Relaxation rate of a birth–death process with pairwise autocatalysis

A count n = 0, 1, 2, … rises by one at rate b(n) = 0.5 + 4n + n(n − 1) (inflow + division + pairwise autocatalysis) and falls by one at rate d(n) = 0.2n(n − 1)(n − 2) + 0.2n(n + 2) (three-body loss + recombination with an excess partner). Bound the generator's gap Δ, with no cut-off on n.

Bounds are rounded outwards (lower ones down, upper ones up), and the constant B in Hardy's inequality is rounded up. Percentages come from the printed bounds.

For any observable f, the differences f(n+1) − f(n) decay under a tridiagonal matrix whose row n is −d(n), a(n) = b(n) + d(n+1), −b(n+1). Constants drop out, so its lowest level is Δ. A positive trial vector with successive ratios v(n) gives Chen's Barta-type bound Δ ≥ inf κ(n), κ = a(n) − d(n)/v(n−1) − b(n+1)v(n).
With v = 1, κ = 0.6n² − 2.2n − 3.4, and runs −3.4, −5, −5.4, −4.6, −2.6, 0.6, …. Its least value is at n = 2, and gives no bound.

From π(n+1)/π(n) = b(n)/d(n+1), the equilibrium π runs 0.0079, 0.0066, 0.019, 0.046, 0.089, 0.134, 0.162, 0.161, 0.137, 0.100, 0.065, 0.037, 0.019, 0.0091, 0.0040, …, with median 7 and peaks at 0 and 6. Hardy's inequality gives Δ ≥ 1/(4B), where B is the largest product of a tail's probability and the resistance Σ1/(πb) between it and the median. From the unrounded π, the largest on each side are 0.00792 × 293 for n ≤ 0 and 0.237 × 0.171 for n ≥ 9. So Δ ≥ 1/(4 × 2.33) ≥ 0.107.

To force κ ≥ x, take p(n) = b(n+1)v(n) from the pivots p(n) = a(n) − x − b(n)d(n)/p(n−1):
n | b | d | a | p at x = 0.42, rounded down | at 0.43, up
0 | 0.5 | 0 | 1.1 | 0.68 | 0.67
1 | 4.5 | 0.6 | 6.1 | 1.7 | 1.65
2 | 10.5 | 1.6 | 14.7 | 4.39 | 4.09
3 | 18.5 | 4.2 | 28.1 | 9.98 | 8.68
4 | 28.5 | 9.6 | 47.5 | 19.6 | 15.6
5 | 40.5 | 19 | 74.1 | 34.4 | 24.4
6 | 54.5 | 33.6 | 109.1 | 55.4 | 33.7
7 | 70.5 | 54.6 | 153.7 | 83.7 | 39.1
8 | 88.5 | 83.2 | 209.1 | 120 | 20.4
9 | 108.5 | 120.6 | 276.5 | – | −365
As p(8) ≥ b(9), continue with v = 1. Then κ(9 + j) − 0.42 ≥ 0.6j² + 8.6j + 24.98 ≥ 0, so Δ ≥ 0.42. The pivot −365 shows that a finite block has a level at or below 0.43, so Δ ≤ 0.43.

The same two tests, with x optimized:
pivots kept | tail v | Δ ≥ | Δ ≤ | width over the best upper bound | seconds
2 | 1 | none | 0.609 | – | 0.04
5 | 1 | none | 0.440 | – | 0.04
7 | 1 | 0.353 | 0.4310 | 18% | 0.05
9 | 1 | 0.4252 | 0.42860 | 0.79% | 0.04
11 | 1 | 0.42746 | 0.42792 | 0.11% | 0.05
14 | 1 | 0.427701 | 0.427724 | 0.0054% | 0.05
16 | 1 | 0.427708 | 0.427711 | <0.001% | 0.04

So 0.427708 ≤ Δ ≤ 0.427711, a width of under 0.001% of the upper bound. Hardy reaches 25% of that bound. The test function n has ⟨b⟩/Var n ≈ 73.5/6.21, about 27.7 times that bound (uncertified).